Intermediate Hamiltonians for the attractive Hellmann potential

In the continuum in three dimensions, H = −½∇² + V(r) in atomic units, with V(r) = −(1 + 10e^(−0.2r))/r. Bound the lowest level E with ℓ = 0 and with ℓ = 1, by splitting off a solvable Coulomb Hamiltonian H₀ and projecting the rest on N functions. Errors, in brackets, are relative to the binding energy.

Bounds are rounded outwards (lower ones down, upper ones up), and the Sturmians' κ and Z in the safe direction. Errors come from the printed numbers; those marked "under" are worst cases, rounded up.

Write H = H₀ + W with W > 0. By Cauchy–Schwarz, W ≥ Σ|i⟩(B⁻¹)ᵢⱼ⟨j| for any N functions, where Bᵢⱼ = ⟨i|1/W|j⟩. Bazley takes H₀'s lowest eigenstates, so the levels are bounded below by those of an N×N matrix, but capped at the first level of H₀ that is left out. Ritz's upper bound uses ⟨i|W|j⟩ in place of B⁻¹. Integrals and eigenvalues are enclosed in interval arithmetic, and errors are measured from the middle of a validated node count's interval. The tables give that matrix's lowest eigenvalue, the cap, and the resulting bounds.

For ℓ = 0, −58.5269498 < E < −58.5269497, and the next level is between −13.22978 and −13.22977. The base potential −11/r leaves W = 10(1 − e^(−0.2r))/r. H₀'s levels begin −60.5, −121/8 and −121/18, and its first two reduced radial functions are r e^(−11r) and (1 − 11r/2)r e^(−11r/2). In the first, ⟨1/W⟩ ≈ 0.5068595, whose inverse 1.972933 replaces ⟨W⟩ = 24310/12321 ≈ 1.97305. For N = 2, with normalized functions, B ≈ [[0.5068595024, −0.002580590226], [−0.002580590226, 0.5278510213]] and B⁻¹ ≈ [[1.97298243, 0.00964563667], [0.00964563667, 1.89452109]].
N | matrix's lowest | cap | lower | Ritz | lower, next level
1 | −58.527067 | −121/8 | −58.52707 (0.00021%) | −58.5269458 (6.7×10⁻⁶%) | −15.2 (15%)
2 | −58.5270196 | −121/18 | −58.527020 (0.00012%) | −58.5269480 (3.0×10⁻⁶%) | −13.23048 (0.0053%)
3 | −58.5270106 | −121/32 | −58.527011 (0.00010%) | −58.5269483 (2.5×10⁻⁶%) | −13.23009 (0.0024%)
4 | −58.5270073 | −2.42 | −58.527008 (0.00010%) | −58.5269484 (2.3×10⁻⁶%) | −13.23001 (0.0018%)

Bound Coulomb states are not complete, but the Sturmians Sₙ, which are r e^(−κr) times Laguerre polynomials orthonormal in the weight 1/r, are. With a base −Z/r, they make H₀ + ½κ² diagonal, with entries κ(n + 1) − Z for n = 0, 1, …. Projecting W on Sₙ/r then proves E ≥ −½κ² if that diagonal plus B⁻¹ is positive, and no omitted entry is negative. Any Z ≥ 11 keeps W positive, and Z is taken about as large as the omitted entries allow. The Ritz column uses its own κ, at which −½κ² is its result, with a safety margin of 0.00002%. For N = 1, κ = 10.819239 and Z = 21 give the entries −10.180761 and 0.638478, and B⁻¹ ≈ 10.18076196 lifts the first to 9.6×10⁻⁷. For N = 2, κ = 10.81914507 and Z = 32 give the entries −21.18085493, −10.36170986 and 0.45743521. Then B ≈ [[0.04721085696, 0.0002811093307], [0.0002811093307, 0.04682361830]], and the sum [[0.001470768, −0.1271698], [−0.1271698, 10.99580]] has determinant 1.1×10⁻⁷.
N | κ | Z | lower | Sturmian Ritz | time
1 | 10.819239 | 21 | −58.5280 (0.0018%) | −58.510 (0.029%) | 50 ms
2 | 10.81914507 | 32 | −58.52695003 (under 6×10⁻⁷%) | −58.526929 (0.000035%) | 0.1 s
From below, two Sturmians beat the best result with four bound states.

For ℓ = 1, −13.2128469 < E < −13.2128467, and the next level is between −4.932339 and −4.932338. With the base −11/r, H₀'s levels begin −121/8, −121/18 and −121/32, and its first two reduced radial functions are r²e^(−11r/2) and (1 − 11r/6)r²e^(−11r/3). In the first, ⟨1/W⟩ ≈ 0.5231404, whose inverse 1.911533 replaces ⟨W⟩ = 37612905/19668992 ≈ 1.91229. For N = 2, with normalized functions, B ≈ [[0.5231404, −0.008393713], [−0.008393713, 0.5592939]] and B⁻¹ ≈ [[1.911993, 0.02869461], [0.02869461, 1.788399]].
N | matrix's lowest | cap | lower | Ritz | lower, next level
1 | −13.213467 | −121/18 | −13.21347 (0.0047%) | −13.21270 (0.0011%) | −6.73 (36%)
2 | −13.213106 | −121/32 | −13.21311 (0.0020%) | −13.212810 (0.00028%) | −4.9338 (0.030%)
3 | −13.213037 | −2.42 | −13.21304 (0.0015%) | −13.212824 (0.00017%) | −4.93297 (0.013%)
4 | −13.213011 | −121/72 | −13.21302 (0.0013%) | −13.212829 (0.00013%) | −4.93278 (0.0090%)
6 | −13.212991 | −121/128 | −13.21300 (0.0012%) | −13.212832 (0.00011%) | −4.93267 (0.0067%)

With Sturmians, the entries are κ(n + 2) − Z. For N = 1, κ = 5.14074 and Z = 15.4 give the entries −5.11852 and 0.02222, and B⁻¹ ≈ 5.1185268 lifts the first to 6.8×10⁻⁶. For N = 2, κ = 5.14059364 and Z = 20.5 give the entries −10.21881272, −5.07821908 and 0.06237456. Then B ≈ [[0.097753392753, 0.0032783685408], [0.0032783685408, 0.094884722702]], and the sum [[0.0228787428, −0.353861382], [−0.353861382, 5.47311162]] has determinant 3.5×10⁻⁸.
N | κ | Z | lower | Sturmian Ritz | time
1 | 5.14074 | 15.4 | −13.21361 (0.0058%) | −13.148 (0.49%) | 30 ms
2 | 5.14059364 | 20.5 | −13.2128515 (0.000036%) | −13.21231 (0.0041%) | 80 ms
From below, two Sturmians beat the best result with six bound states.